Moment bounds for a linear bridge between two t₂g¹ ions

The cluster has eight orbitals and six electrons, with model parameters in eV:
- ions A and B: orbitals xz, yz and xy at ε = 0.5, with xz and yz raised by 1; U = 3, J = 0.5
- ligand L: orbitals x and y at ε = −6; U = 3, J = 0.6
Each atom has Σ εᵢnᵢ + U Σ nᵢ↑nᵢ↓, plus Kanamori's (U − 5J/2)nᵢnⱼ − 2J Sᵢ·Sⱼ + J(c†ᵢ↑c†ᵢ↓cⱼ↓cⱼ↑ + h.c.) for each pair of its orbitals. The hopping −t Σσ (c†ᵢσ cⱼσ + h.c.) has t = 0.6 for A(xz)–L(x), A(yz)–L(y), B(xz)–L(x) and B(yz)–L(y).

E(S) is this finite model's lowest energy with total spin S, measured from −11 eV, the rounded minimum without hopping. Do high-degree operators on single atoms or bilinears between atoms give the better lower bound?

Bounds are rounded outwards (lower ones down, upper ones up). Gaps and percentages come from the printed numbers, and those marked ≤ are rounded up.

Writing n(s) for n electrons with spin s, the interacting atoms have these lowest energies at and near their fillings:
- A and B: 0(0) at 0; 1(1/2) at 0.5; 2(0) at 3.814; 2(1) at 3.5
- L: 2(0) at −9.6; 2(1) at −10.8; 3(1/2) at −12; 4(0) at −12

Without hopping, a lowest state has 1(1/2) on A, 4(0) on L and 1(1/2) on B, at 0.5 − 12 + 0.5. With it, numerical eigenvectors give E(0) ≤ −0.80635, E(1) ≤ −0.80611, E(2) ≤ 2.6250 and E(3) ≤ 7.1187. For certified lower bounds we minimize ⟨H⟩ over symmetric moments that make ⟨X†Y⟩ positive semidefinite for X and Y in one list for the whole cluster, in a state annihilated by Σnᵢ − 6, by the total Sᶻ − S and S⁺, and by operators that lead to an impossible sector. The list always has 1, c, c† and the bilinears within each atom.

One route adds the bilinears between atoms, which gives the D, Q and G conditions. The other makes each interacting atom's density matrix positive, and adds the spin-½ parts of its cubic operators c†cc and quintic ones c†c†ccc, with adjoints, in which just one orbital, a hopping one, appears an odd number of times. For example, with A's orbitals numbered in order, the commutator of c₁↑ with that atom's energy is 1.5c₁↑ + 3n₁↓c₁↑ + 1.5n₂↑c₁↑ + 2n₂↓c₁↑ − 0.5S⁻₂c₁↓ + 0.5c†₁↓c₂↓c₂↑ + 1.5n₃↑c₁↑ + 2n₃↓c₁↑ − 0.5S⁻₃c₁↓ + 0.5c†₁↓c₃↓c₃↑. Spin dressing adds Sᶻc↑ + S⁻c↓, with an ion's spin and another atom's hopping electron.

constraints | moments for each S | seconds | E(0) ≥ | E(1) ≥ | gap/|E(0)|
atomic density matrices | 71, 135 | 0.2 | −0.8935 | −0.8434 | 11%
those + cubic | 145, 283 | 0.5 | −0.8174 | −0.8119 | 1.4%
those + cubic + quintic | 690, 1373 | 9.1 | −0.8125 | −0.8077 | 0.76%
DQG | 95, 208 | 0.6 | −0.8114 | −0.8077 | 0.63%
DQG + atomic density matrices | 116, 249 | 0.7 | −0.8114 | −0.8077 | 0.63%
both routes | 717, 1451 | 9.2 | −0.8076 | −0.80654 | 0.16%
both + spin dressing | 809, 1659 | 14 | −0.80700 | −0.80648 | 0.081%

For the singlet, which hopping takes down to −0.806 eV, the two routes do about equally well. These are some uncertified optimal moments for S = 0, each rounded on its own, where a hop is Σσ (c†c + h.c.).

mean of | first row | with cubic | DQG | last row | trial state, symmetrized
electrons in A(xz) | 0.065 | 0.053 | 0.052 | 0.051 | 0.050
electrons in A(xy) | 1.000 | 1.000 | 0.999 | 1.000 | 1.000
electrons in L(x) | 1.870 | 1.895 | 1.897 | 1.899 | 1.899
spin squared on A | 0.912 | 0.852 | 0.845 | 0.843 | 0.842
hop A(xz)–L(x) | 0.696 | 0.622 | 0.617 | 0.612 | 0.611
spin product of A and B | −0.815 | −0.773 | −0.769 | −0.768 | −0.768

Scaling every hopping changes the comparison as follows.

S | factor | E(S) ≤ | with cubic | gap | DQG | gap
0 | 0.25 | −0.055779 | −0.05592 | 0.25% | −0.055832 | 0.095%
0 | 0.5 | −0.21789 | −0.2195 | 0.74% | −0.21855 | 0.30%
0 | 2 | −2.6643 | −2.7006 | 1.4% | −2.6830 | 0.70%
0 | 4 | −7.6489 | −7.7090 | 0.79% | −7.6855 | 0.48%
1 | 0.25 | −0.055777 | −0.055821 | 0.079% | −0.055794 | ≤0.04%
1 | 0.5 | −0.21787 | −0.21847 | 0.28% | −0.21808 | 0.096%
1 | 2 | −2.6629 | −2.6901 | 1.0% | −2.6695 | 0.25%
1 | 4 | −7.6446 | −7.6944 | 0.65% | −7.6586 | 0.18%